A sum of squares for two coupled anharmonic coordinates

(a) A particle in two dimensions has H = −∇² + V with V = x²y²/2 + 2y⁴ − 4xy² + 2x² (ħ²/2m = 1). E₀ is its lowest energy. Enclose E₀ between a sum of squares and a Gaussian.
(b) As in (a), with V = x²y²/2 + 4y⁴ − 4xy² + 2x².
(c) As in (a), with V = x²y²/2 + 9y⁴ − 4xy² + 2x².

Bounds are rounded outwards (lower ones down, upper ones up). Gaps and percentages come from the rounded numbers as printed.

(a) For any real vector field W, H = ΣAᵢ†Aᵢ + U with Aᵢ = ∂ᵢ + Wᵢ and U = V + div W − |W|². So E₀ ≥ min U.

W = (x/2, y/2) has div W = 1 and |W|² = x²/4 + y²/4, so
  U = x²y²/2 + 2y⁴ − 4xy² + 7x²/4 − y²/4 + 1
    = 2(y² − 3x/4 − 3/16)² + (1/2)(xy − y)² + (5/8)(x − 9/20)² + 257/320
and E₀ ≥ 257/320 > 0.80.

W = (x − 2/5, 3y/5) has div W = 8/5 and |W|² = x² + 9y²/25 − 4x/5 + 4/25, so
  U = x²y²/2 + 2y⁴ − 4xy² + x² − 9y²/25 + 4x/5 + 36/25
    = 2(y² − 7x/10 − 29/100)² + (1/2)(xy − 6y/5)² + (1/50)(x − 3/10)² + 2y²/25 + 127/100
and E₀ ≥ 127/100 = 1.27.

W = (7x/5 − 6y²/5, 4y/5) has div W = 11/5 and |W|² = 36y⁴/25 − 84xy²/25 + 49x²/25 + 16y²/25, so
  U = x²y²/2 + 14y⁴/25 − 16xy²/25 + x²/25 − 16y²/25 + 11/5
    = (14/25)(y² − x/28 − 3/4)² + (1/2)(xy − 3y/5)² + (11/280)(x − 21/55)² + y²/50 + 2584/1375
and E₀ ≥ 2584/1375 > 1.87.

Upper bound. Let ψ² be Gaussian with variances (α, β) and mean (x₀, 0), so that its kinetic energy is 1/(4α) + 1/(4β). Here ⟨V⟩ = x₀²β/2 + αβ/2 + 6β² − 4x₀β + 2x₀² + 2α. With α = 1/3, β = 1/3 and x₀ = 1/3, E₀ ≤ (3/4 + 3/4) + (2/27 + 2/3 − 4/9 + 8/9) = 145/54 < 2.69.

So 1.87 ≤ E₀ ≤ 2.69, a gap of 32% of the zero-point energy. Numerically (uncertified) E₀ ≈ 2.546. On the same scale the lower bounds 0.80, 1.27 and 1.87 miss it by 69%, 50% and 27%, and the upper by 5.7%.

(b) W = (x, y) has div W = 2 and |W|² = x² + y², so
  U = x²y²/2 + 4y⁴ − 4xy² + x² − y² + 2
    = 4(y² − 3x/8 − 3/16)² + (1/2)(xy − y)² + (7/16)(x − 9/14)² + 47/28
and E₀ ≥ 47/28 > 1.67.

W = (7x/6 − 1/3, 4y/3) has div W = 5/2 and |W|² = 49x²/36 + 16y²/9 − 7x/9 + 1/9, so
  U = x²y²/2 + 4y⁴ − 4xy² + 23x²/36 − 16y²/9 + 7x/9 + 43/18
    = 4(y² − 3x/8 − 41/144)² + (1/2)(xy − y)² + (11/144)(x − 1/2)² + 2651/1296
and E₀ ≥ 2651/1296 > 2.04.

W = (7x/5 − 6y²/5, 7y/5) has div W = 14/5 and |W|² = 36y⁴/25 − 84xy²/25 + 49x²/25 + 49y²/25, so
  U = x²y²/2 + 64y⁴/25 − 16xy²/25 + x²/25 − 49y²/25 + 14/5
    = (64/25)(y² − x/128 − 27/64)² + (1/2)(xy − 3y/5)² + (51/1280)(x − 18/85)² + y²/50 + 4978/2125
and E₀ ≥ 4978/2125 > 2.34.

Upper bound. Here ⟨V⟩ = x₀²β/2 + αβ/2 + 12β² − 4x₀β + 2x₀² + 2α. With α = 2/5, β = 1/5 and x₀ = 1/5, E₀ ≤ (5/8 + 5/4) + (11/250 + 12/25 − 4/25 + 22/25) = 3119/1000 < 3.12.

So 2.34 ≤ E₀ ≤ 3.12, a gap of 26% of the zero-point energy. Numerically (uncertified) E₀ ≈ 2.997. On the same scale the lower bounds 1.67, 2.04 and 2.34 miss it by 44%, 32% and 22%, and the upper by 4.1%.

(c) W = (5x/4, 5y/4) has div W = 5/2 and |W|² = 25x²/16 + 25y²/16, so
  U = x²y²/2 + 9y⁴ − 4xy² + 7x²/16 − 25y²/16 + 5/2
    = 9(y² − x/6 − 11/96)² + (1/2)(xy − y)² + (3/16)(x − 11/12)² + 6833/3072
and E₀ ≥ 6833/3072 > 2.224.

W = (5x/4 − 1/4, 2y) has div W = 13/4 and |W|² = 25x²/16 + 4y² − 5x/8 + 1/16, so
  U = x²y²/2 + 9y⁴ − 4xy² + 7x²/16 − 4y² + 5x/8 + 51/16
    = 9(y² − x/6 − 1/4)² + (1/2)(xy − y)² + (3/16)(x − 1/3)² + 125/48
and E₀ ≥ 125/48 > 2.604.

W = (7x/5 − 7y²/5, 2y) has div W = 17/5 and |W|² = 49y⁴/25 − 98xy²/25 + 49x²/25 + 4y², so
  U = x²y²/2 + 176y⁴/25 − 2xy²/25 + x²/25 − 4y² + 17/5
    = (176/25)(y² − x/176 − 25/88)² + x²y²/2 + (7/176)(x − 2/7)² + 99/35
and E₀ ≥ 99/35 > 2.828.

Upper bound. Here ⟨V⟩ = x₀²β/2 + αβ/2 + 27β² − 4x₀β + 2x₀² + 2α. With α = 1/3, β = 1/6 and x₀ = 1/6, E₀ ≤ (3/4 + 3/2) + (13/432 + 3/4 − 1/9 + 13/18) = 1573/432 < 3.642.

So 2.828 ≤ E₀ ≤ 3.642, a gap of 23% of the zero-point energy. Numerically (uncertified) E₀ ≈ 3.5744. On the same scale the lower bounds 2.224, 2.604 and 2.828 miss it by 38%, 27% and 21%, and the upper by 1.9%.